Magnetization steps of spins 1 on an elongated triangular gyrobicupola

All 18 sites have spin s = 1. H = Σ J Sᵢ·Sⱼ over 36 bonds:
J = 1 on the path 1–2–…–6, the path 7–8–…–12, 1–6, 1–7, 1–13, 2–8, 2–13, 3–9, 3–14, 4–10, 4–14, 5–11, 5–15, 6–12, 6–15, 7–12, 7–18, 8–16, 9–16, 10–17, 11–17, 12–18, 13–14, 13–15, 14–15, 16–17, 16–18, 17–18
Bound the lowest energy E(S) of each total spin. With M the total Sᶻ, which M are provably the ground state's in H − hM?

Bounds on E(S) are rounded outwards (lower ones down, upper ones up). Gaps come from the printed bounds.

The polarized state has E(18) = 36×1 = 36. A magnon Σ uᵢS⁻ᵢ lowers this by ε if εuᵢ = Σⱼ J sⱼ(uᵢ − uⱼ). Here Σⱼ J sⱼ is 4 on every site, which leads to ε(ε − 1)(ε − 3)³(ε − 4)³(ε − 5)³(ε − 6)²(ε − 7)(ε² − 8ε + 10)² = 0. The largest ε is 7. With each spin split into 2s spins 1/2, magnons are bosons whose hard cores and SᶻSᶻ repulsion (J > 0) only raise the energy, so E(18 − k) ≥ 36 − 7k, and ε is the saturation field. A mode with this ε has u = 1 on {1,3,5,8,10,12} and −1 on {2,4,6,7,9,11}, and 0 elsewhere.

For S = 4, split H − 2M into solvable pieces and their symmetry images, whose minima add up to a lower bound. S(A) sums the spins on the sites A, and a ⊗ b → c gives the sizes of two spins and of their sum. M′ is a piece's own M:
  0.5 S₁·S₆ − 0.5M′ is least at 1 ⊗ 1 → 0: 0.5×(−2) − 0.5×0 = −1; likewise S₂·S₃, S₄·S₅, S₇·S₈, S₉·S₁₀ and S₁₁·S₁₂
  0.5 S₁·S₇ − 0.5M′ is least at 1 ⊗ 1 → 0: 0.5×(−2) − 0.5×0 = −1; likewise S₂·S₈, S₃·S₉, S₄·S₁₀, S₅·S₁₁ and S₆·S₁₂
  0.25 S₁·S(6,7) is least at 1 ⊗ 2 → 1: 0.25×(−3) = −0.75 [12 images]
  0.5 S(1,2,13)² − M′ is least at spin 0: 0.5×0 − 1×0 = 0; likewise S(3,4,14)², S(5,6,15)², S(7,12,18)², S(8,9,16)² and S(10,11,17)²
  0.5 S(13,14,15)² − M′ is least at spin 0: 0.5×0 − 1×0 = 0; likewise S(16,17,18)²
Bonds in several pieces get their full J: 0.5 + 2×0.25 = 1 on 1–6, 1–7 (and bonds equivalent by symmetry). The pieces' fields total 1 + 2×0.5 = 2 on 1…12; 2×1 = 2 on 13…18. Subtract the squares' s(s+1) terms, 24. The sum is −6×1 − 6×1 − 12×0.75 − 24 = −45, so at M = S, E(S) ≥ −45 + 2S.

A moment bound minimizes ⟨H⟩ requiring only ⟨O†O⟩ ≥ 0 for spin polynomials O of a given degree, and that S² acts as S(S+1) in the moments used. From degree 2 it also uses two facts about a sector's lowest state: ⟨[H, Sᵢ·Sⱼ×Sₖ]⟩ = 0, and ⟨[O, [H, O]]⟩ ≥ 0 for O = Σ c Sᵢ·Sⱼ. At S = 4 the sizes are 18 (<0.1 s) and 1068 (6 s) moments. Certified bounds on E(S), with the pieces retuned for each S:
S | multiplets | magnons ≥ | pieces ≥ | degree 1 ≥ | degree 2 ≥ | trial ≤
17 | 17 | 29.000 | 29.000 | 8.449 | 28.692 | 29.000
16 | 153 | 22.000 | 22.000 | 2.311 | 21.857 | 22.336
15 | 951 | 15.000 | 15.000 | −3.467 | 15.466 | 16.126
14 | 4539 | 8.000 | 8.000 | −8.884 | 9.495 | 10.374
13 | 17,595 | 1.000 | 1.000 | −13.939 | 3.923 | 5.081
12 | 57,324 | −6.000 | −6.000 | −18.634 | −1.256 | 0.235
11 | 160,548 | −13.000 | −11.000 | −22.967 | −6.046 | −4.365
10 | 392,598 | −20.000 | −16.000 | −26.939 | −10.449 | −8.699
9 | 847,382 | −27.000 | −20.000 | −30.551 | −14.465 | −12.591
8 | 1,626,322 | −34.000 | −24.000 | −33.801 | −18.090 | −16.062
7 | 2,787,966 | −41.000 | −28.000 | −36.689 | −21.321 | −19.309
6 | 4,276,350 | −48.000 | −32.000 | −39.217 | −24.153 | −22.298
5 | 5,860,206 | −55.000 | −35.000 | −41.384 | −26.579 | −24.861
4 | 7,131,024 | −62.000 | −37.000 | −43.189 | −28.592 | −26.891
3 | 7,596,144 | −69.000 | −39.000 | −44.634 | −30.185 | −28.365
2 | 6,857,307 | −76.000 | −40.000 | −45.717 | −31.352 | −29.507
1 | 4,805,595 | −83.000 | −41.000 | −46.439 | −32.092 | −30.568
0 | 1,730,787 | −90.000 | −42.000 | −46.801 | −32.430 | −31.122

Relative to the spectrum's width, about 36 + 31.122 = 67.122, the worst gaps to the trial energies are 88% for magnons (at S = 0), 16% for pieces (at S = 0), 31% for degree 1 (at S = 17) and 3.0% for degree 2 (at S = 8).

M = S is lowest wherever its trial energy − hS is below the lower bound − hS′ of every other spin S′. That proves no step below saturation.